A strict-correlation bound on the ground state of four electrons hopping on 8 sites of a face-centred cubic lattice

A finite lattice model has four spin-½ electrons, at most two per site. With coordinates in units of 1/√2, the sites are A (2,2,0), B (0,1,1), C (2,1,1), D (5,2,1), E (2,0,2), F (1,1,2), G (3,1,2), H (4,2,2). The screened pair energy 100 exp(−r/2)/r is rounded to w = 61, 35, 24, 18, 15, 10, 7, 5 at squared distances r² = 1, 2, 3, 4, 5, 7, 9, 13. A pair on one site has w = 180. With n_i counting the particles on site i, the Hamiltonian is Ĥ = T + W, where W is the total repulsion and T hops with amplitude −t = −10 along the bonds AC, BF, CE, CF, CG, DH, EF, EG, GH. E₀ is its lowest eigenvalue.

Bounds are rounded outwards (lower ones down, upper ones up). Gaps come from the printed numbers.

The pair energies are
    A   B   C   D   E   F   G   H
A 180  24  61  15  18  24  24  18
B     180  35   5  24  61  15   7
C         180  15  61  61  61  24
D             180  10   7  24  61
E                 180  61  61  18
F                     180  35  15
G                         180  61
H                             180

Upper bounds. Without hopping, the best configuration (list of occupied sites) is ABDE, with repulsion 24 + 15 + 18 + 5 + 24 + 10 = 96, so E₀ ≤ 96. A trial vector from diagonalizing 784 states of least |S_z| gives E₀ ≤ 75.03, with ⟨n⟩ = A 0.95, B 0.92, C 0.09, D 0.83, E 0.67, F 0.12, G 0.24, H 0.18. Gaps are relative to the 20.97 that hopping gains.

Lower bounds. For any potential u, Ĥ = (T + Σ u_i n_i) + (W − Σ u_i n_i). The first part describes free fermions, and is at least the sum of its lowest filled levels, which are rounded down here. The second is classical, and is at least its minimum over the 266 configurations.
1. Take u = 0. The filled levels sum to −2·28.23 − 2·13.10 = −82.66. The classical minimum is 96, at ABDE. So E₀ ≥ 13.34 (gap 294%).
2. Take the mean field of the trial occupations, Σ_{j≠i} w_ij ⟨n_j⟩ + 90⟨n_i⟩, rounded and shifted: u = (30, 22, 59, 0, 19, 34, 21, 2). The filled levels sum to −2·11.06 + 2·1.54 = −19.04. The classical minimum is 96 − 71 = 25, at ABDE. So E₀ ≥ 5.96 (gap 329%).
3. Maximize over u, which is Kohn–Sham theory with the strictly correlated functional, and round: u = (0, 2, 46, 5, 13, 26, 22, 18). The filled levels sum to −2·7.23 − 2·1.57 = −17.60. The classical minimum is 96 − 20 = 76, at ABDE (tied with ABEH, ADFG and BCDH). So E₀ ≥ 58.40 (gap 79%).

Before u is rounded, mixtures of the free ground states and of the classical minima share one density, A 0.80, B 0.70, C 0.20, D 0.80, E 0.50, F 0.30, G 0.30, H 0.40 (uncertified). The gap of 16.63 has two sources: the trial vector lies 11.28 above step 3's sum of levels and 5.35 above its classical minimum. Eight of the vector's likeliest configurations are
configuration | repulsion W | Σu | W − Σu above its minimum | probability
ABDE | 24 + 15 + 18 + 5 + 24 + 10 = 96 | 20 | 0 | 0.475
ABDG | 24 + 15 + 24 + 5 + 15 + 24 = 107 | 29 | 2 | 0.176
ABEH | 24 + 18 + 18 + 24 + 7 + 18 = 109 | 33 | 0 | 0.121
ABCD | 24 + 61 + 15 + 35 + 5 + 15 = 155 | 53 | 26 | 0.034
ADEF | 15 + 18 + 24 + 10 + 7 + 61 = 135 | 44 | 15 | 0.033
ABDF | 24 + 15 + 24 + 5 + 61 + 7 = 136 | 33 | 27 | 0.030
ADFG | 15 + 24 + 24 + 7 + 24 + 35 = 129 | 53 | 0 | 0.023
BCDE | 35 + 5 + 24 + 15 + 61 + 10 = 150 | 66 | 8 | 0.020

Changing the hopping, with u optimized anew and each gap relative to that hopping's gain:
t | E₀ ≥, with u = 0 | E₀ ≥, best u | E₀ ≤ | gap
1 | 87.7 | 95.570 | 95.744 | 68%
3 | 71.2 | 91.99 | 93.74 | 77%
10 | 13.3 | 58.40 | 75.03 | 79%
30 | −152.0 | −80.65 | −32.91 | 37%
100 | −730.5 | −636.40 | −563.81 | 11%